Twelve impenetrable particles of unequal masses

Point particles of masses 3, 3, 4, 3, 4, 4, 3, 3, 4, 3, 3 and 4 keep that order in a hard box of length 1. H = −Σ(1/mᵢ)∂ᵢ², and ψ vanishes at every contact, so this is a billiard in a 12-simplex. Bound its ground energy E, in units of π².

Bounds are rounded outwards (lower ones down, upper ones up). Percentages come from the printed bounds.

Equal masses m are free fermions with E = 650/m, and adding mass lowers E, so 325/2 ≤ E ≤ 650/3.

Let s₀, …, s₁₂ be the gaps. Their product φ is positive, and its local energy Hφ/φ, whose minimum is a lower bound (Barta), is 2/(3s₀s₁) + 2/(3s₁s₂) + 1/(2s₂s₃) + 2/(3s₃s₄) + 1/(2s₄s₅) + 1/(2s₅s₆) + 2/(3s₆s₇) + 2/(3s₇s₈) + 1/(2s₈s₉) + 2/(3s₉s₁₀) + 2/(3s₁₀s₁₁) + 1/(2s₁₁s₁₂). Apply AM–GM with the weights (8, 6, 5, 6, 5, 5, 6, 6, 5, 6, 6, 7)/71. The resulting monomial is least at s = (8, 14, 11, 11, 11, 10, 11, 12, 11, 11, 12, 13, 7)/142, so π²E ≥ 8×71³/(7⁷·8⁸·10¹⁰·11⁶⁶·12²⁴·13¹³·14¹⁴·18³⁶·20²⁰·24⁸·28⁷)^(1/71), or E ≥ 118.2.

Dropping the kinetic energy of every (k + 1)-th particle turns it into a wall that may stand anywhere. A block between walls costs e/length², and by Hölder the blocks together cost at least (Σ∛e)³. Unequal blocks are triangles and tetrahedra, certified by finite elements. Their e and all cube roots are rounded down.

k | frozen particles | blocks' masses and e | cost
1 | 1, 3, 5, 7, 9, 11 | (3) 1/3; (3) 1/3; (4) 1/4; (3) 1/3; (3) 1/3; (4) 1/4 | (0.693 + 0.693 + 0.629 + 0.693 + 0.693 + 0.629)³ ≥ 65.45
1 | 2, 4, 6, 8, 10, 12 | (3) 1/3; (4) 1/4; (4) 1/4; (3) 1/3; (4) 1/4; (3) 1/3 | (0.693 + 0.629 + 0.629 + 0.693 + 0.629 + 0.693)³ ≥ 62.38
2 | 1, 4, 7, 10 | (3, 4) 1.450; (4, 4) 5/4; (3, 4) 1.450; (3, 4) 1.450 | (1.131 + 1.077 + 1.131 + 1.131)³ ≥ 89.31
2 | 2, 5, 8, 11 | (3) 1/3; (4, 3) 1.450; (4, 3) 1.450; (4, 3) 1.450; (4) 1/4 | (0.693 + 1.131 + 1.131 + 1.131 + 0.629)³ ≥ 104.8
2 | 3, 6, 9, 12 | (3, 3) 5/3; (3, 4) 1.450; (3, 3) 5/3; (3, 3) 5/3 | (1.185 + 1.131 + 1.185 + 1.185)³ ≥ 102.8
3 | 1, 5, 9 | (3, 4, 3) 4.304; (4, 3, 3) 4.237; (3, 3, 4) 4.237 | (1.626 + 1.618 + 1.618)³ ≥ 114.9
3 | 2, 6, 10 | (3) 1/3; (4, 3, 4) 3.835; (3, 3, 4) 4.237; (3, 4) 1.450 | (0.693 + 1.565 + 1.618 + 1.131)³ ≥ 125.5
3 | 3, 7, 11 | (3, 3) 5/3; (3, 4, 4) 3.888; (3, 4, 3) 4.304; (4) 1/4 | (1.185 + 1.572 + 1.626 + 0.629)³ ≥ 125.9
3 | 4, 8, 12 | (3, 3, 4) 4.237; (4, 4, 3) 3.888; (4, 3, 3) 4.237 | (1.618 + 1.572 + 1.618)³ ≥ 111.1

Each particle moves in k of its k + 1 rows, so E ≥ 65.45 + 62.38 ≥ 127.8, E ≥ (89.31 + 104.8 + 102.8)/2 ≥ 148.4 and E ≥ (114.9 + 125.5 + 125.9 + 111.1)/3 ≥ 159.1. From above, try Πsᵃ, with a power a for each gap.

gap | adjacent Σ1/m | a | Σ(1/m)/(2a − 1) | mean s
s₀ | 1/3 | 5/4 | 2/9 | 3.5/51 = 0.069
s₁ | 1/3 + 1/3 = 2/3 | 3/2 | 1/3 | 4/51 = 0.078
s₂ | 1/3 + 1/4 = 7/12 | 3/2 | 7/24 | 4/51 = 0.078
s₃ | 1/4 + 1/3 = 7/12 | 3/2 | 7/24 | 4/51 = 0.078
s₄ | 1/3 + 1/4 = 7/12 | 3/2 | 7/24 | 4/51 = 0.078
s₅ | 1/4 + 1/4 = 1/2 | 3/2 | 1/4 | 4/51 = 0.078
s₆ | 1/4 + 1/3 = 7/12 | 3/2 | 7/24 | 4/51 = 0.078
s₇ | 1/3 + 1/3 = 2/3 | 3/2 | 1/3 | 4/51 = 0.078
s₈ | 1/3 + 1/4 = 7/12 | 3/2 | 7/24 | 4/51 = 0.078
s₉ | 1/4 + 1/3 = 7/12 | 3/2 | 7/24 | 4/51 = 0.078
s₁₀ | 1/3 + 1/3 = 2/3 | 3/2 | 1/3 | 4/51 = 0.078
s₁₁ | 1/3 + 1/4 = 7/12 | 3/2 | 7/24 | 4/51 = 0.078
s₁₂ | 1/4 | 5/4 | 1/6 | 3.5/51 = 0.069

With Σ(2a + 1) = 51 and the fourth column's sum, Dirichlet's integral gives π²E ≤ 50×49×(265/72)/4. A polynomial factor improves on it:

degree | terms | E ≤ | excess over 162.5 | time
0 | 1 | 228.5 | 41% | 6 ms
1 | 13 | 226.8 | 40% | 6 ms
2 | 91 | 211.1 | 30% | 20 ms
3 | 455 | 207.3 | 28% | 0.6 s

So 162.5 ≤ E ≤ 207.3, where the lower bound is the equal-mass one, which no later step beats. The last trial state has the mean gaps (0.065, 0.082, 0.079, 0.079, 0.079, 0.076, 0.079, 0.083, 0.079, 0.079, 0.082, 0.078, 0.060).